A donor and its image at an impenetrable interface

Let r₁ and r₂ be the distances from z = −3 and z = 3 on the axis. An electron is kept to z > 0, with ψ = 0 on the boundary and H = −½∇² − 0.8/r₁ − 1/r₂ (its own image is neglected), in effective atomic units. Enclose E, the lowest level with L_z = 0, in the 3D continuum.

Bounds are rounded outwards (lower ones down, upper ones up), as are the least and greatest ratios before they are added. Gaps come from the printed numbers.

Removing the wall and merging the charges gives E ≥ −81/50. Dropping the image and moving the wall up to the nucleus instead gives E ≤ −1/8.

With ξ, η = (r₁ ± r₂)/6 and ψ = f(ξ)g(η), 2r₁r₂(H − ε)ψ/ψ = α(ξ) + β(η), where
  αf = (1 − ξ²)f″ − 2ξf′ − (18εξ² + 10.8ξ)f,
  βg = (η² − 1)g″ + 2ηg′ + (18εη² − 1.2η)g.
For positive f and g that vanish at the wall, min α + min β ≥ 0 proves E ≥ ε, and max α + max β ≤ 0 proves E ≤ ε, since (H − ε)ψ/ψ then has one sign (Barta). Write ε = −p²/18. Put t = (ξ − 1)/(ξ + 1) in f and η = 1 − t in g, with derivatives in t from now on. The form f = e^(−pξ)(ξ + 1)^σ u(t), with σ = 5.4/p − 1, keeps α bounded. When a quotient's numerator and denominator are expanded in t^j(1 − t)^(n − j), it is a weighted mean of the ratios of their coefficients.

At p = 3.37:
  113569αu = −(113569t − 227138t² + 113569t³)u″ − (113569 − 1621226.12t − 23253t²)u′ + (760290.6361 − 41209t)u,
  u = 28 + t,
  α = (21174568.8108 + 1227664.7561t − 17956t²)/[113569(28 + t)],
  with ratios 21174568.8108/3179932 ≈ 6.6588, 43576802.3777/6473433 ≈ 6.7316, 22384277.5669/3293501 ≈ 6.7965.
  βg = −(2t − t²)g″ − (2 − 2t)g′ − (12.5569 − 23.9138t + 11.3569t²)g, and a finite β needs g″(1) = 0,
  g = (1 − t)(22 − 43t + 53t² − 43t³ + 26t⁴ − 10t⁵ + 2t⁶) = 22 − 65t + 96t² − 96t³ + 69t⁴ − 36t⁵ + 12t⁶ − 2t⁷,
  β = (−146.2518 + 298.0503t − 407.6609t² + 471.7248t³ − 600.6885t⁴ + 647.6745t⁵ − 447.5312t⁶ + 161.3966t⁷ − 22.7138t⁸)/(22 − 43t + 53t² − 43t³ + 26t⁴ − 10t⁵ + 2t⁶),
  with ratios −146.2518/22 ≈ −6.6478, −871.9641/133 ≈ −6.5561, −2416.3592/368 ≈ −6.5662, −3905.2851/604 ≈ −6.4657, −4162.8435/641 ≈ −6.4943, −2949.3898/451 ≈ −6.5397, −1342.2983/206 ≈ −6.5160, −364.4/56 ≈ −6.5071, −46/7 ≈ −6.5714.
Since 6.658 − 6.648 > 0, E ≥ −0.6310.

At p = 3.33:
  1369αu = −(1369t − 2738t² + 1369t³)u″ − (1369 − 19271.08t − 333t²)u′ + (8662.0441 − 529t)u,
  u = 1,
  α = (8662.0441 − 529t)/1369,
  with ratios 8662.0441/1369 ≈ 6.327, 8133.0441/1369 ≈ 5.941.
  βg = −(2t − t²)g″ − (2 − 2t)g′ − (12.2889 − 23.3778t + 11.0889t²)g,
  g = (1 − t)(22 − 43t + 53t² − 43t³ + 26t⁴ − 10t⁵ + 2t⁶) = 22 − 65t + 96t² − 96t³ + 69t⁴ − 36t⁵ + 12t⁶ − 2t⁷,
  β = (−140.3558 + 274.7343t − 364.5129t² + 420.2688t³ − 556.4685t⁴ + 619.5345t⁵ − 434.6672t⁶ + 157.6446t⁷ − 22.1778t⁸)/(22 − 43t + 53t² − 43t³ + 26t⁴ − 10t⁵ + 2t⁶),
  with ratios −140.3558/22 ≈ −6.380, −848.1121/133 ≈ −6.377, −2371.3352/368 ≈ −6.444, −3857.3131/604 ≈ −6.386, −4132.0235/641 ≈ −6.446, −2938.1338/451 ≈ −6.515, −1340.4223/206 ≈ −6.507, −364.4/56 ≈ −6.507, −46/7 ≈ −6.571.
Since 6.33 − 6.37 < 0, E ≤ −0.6160.

Polynomials fitted to flatten α and β do better, and are checked exactly. Numerical solutions guide the fits and each ε. The ranges are taken at ε ≈ E, and gaps are relative to the free level's binding 1/2 for charge 1.
degree | range of α | range of β | lower | upper | relative gap | seconds
2 | 1.6e-5 | 12 | −1.8 | −0.1 | 3.4 | 0.2
3 | 5.5e-7 | 3.0 | −0.86 | −0.50 | 0.72 | 0.2
4 | 2.5e-8 | 1.5 | −0.76 | −0.56 | 0.40 | 0.2
6 | 8.2e-11 | 0.053 | −0.6270 | −0.6222 | 0.0096 | 0.1
8 | 5.4e-13 | 8.7e-4 | −0.624264 | −0.624187 | 1.5e-4 | 0.1
11 | 5.3e-14 | 8.5e-7 | −0.624222945 | −0.624222869 | 1.5e-7 | 0.1
α and β approach the separation constants 6.503 and −6.503 (uncertified).

Varying the nucleus's z:
nucleus's z | lower | upper
2.1 | −0.64688 | −0.64687
2.7 | −0.63273 | −0.63272
3 | −0.62423 | −0.62422
4.2 | −0.59427 | −0.59426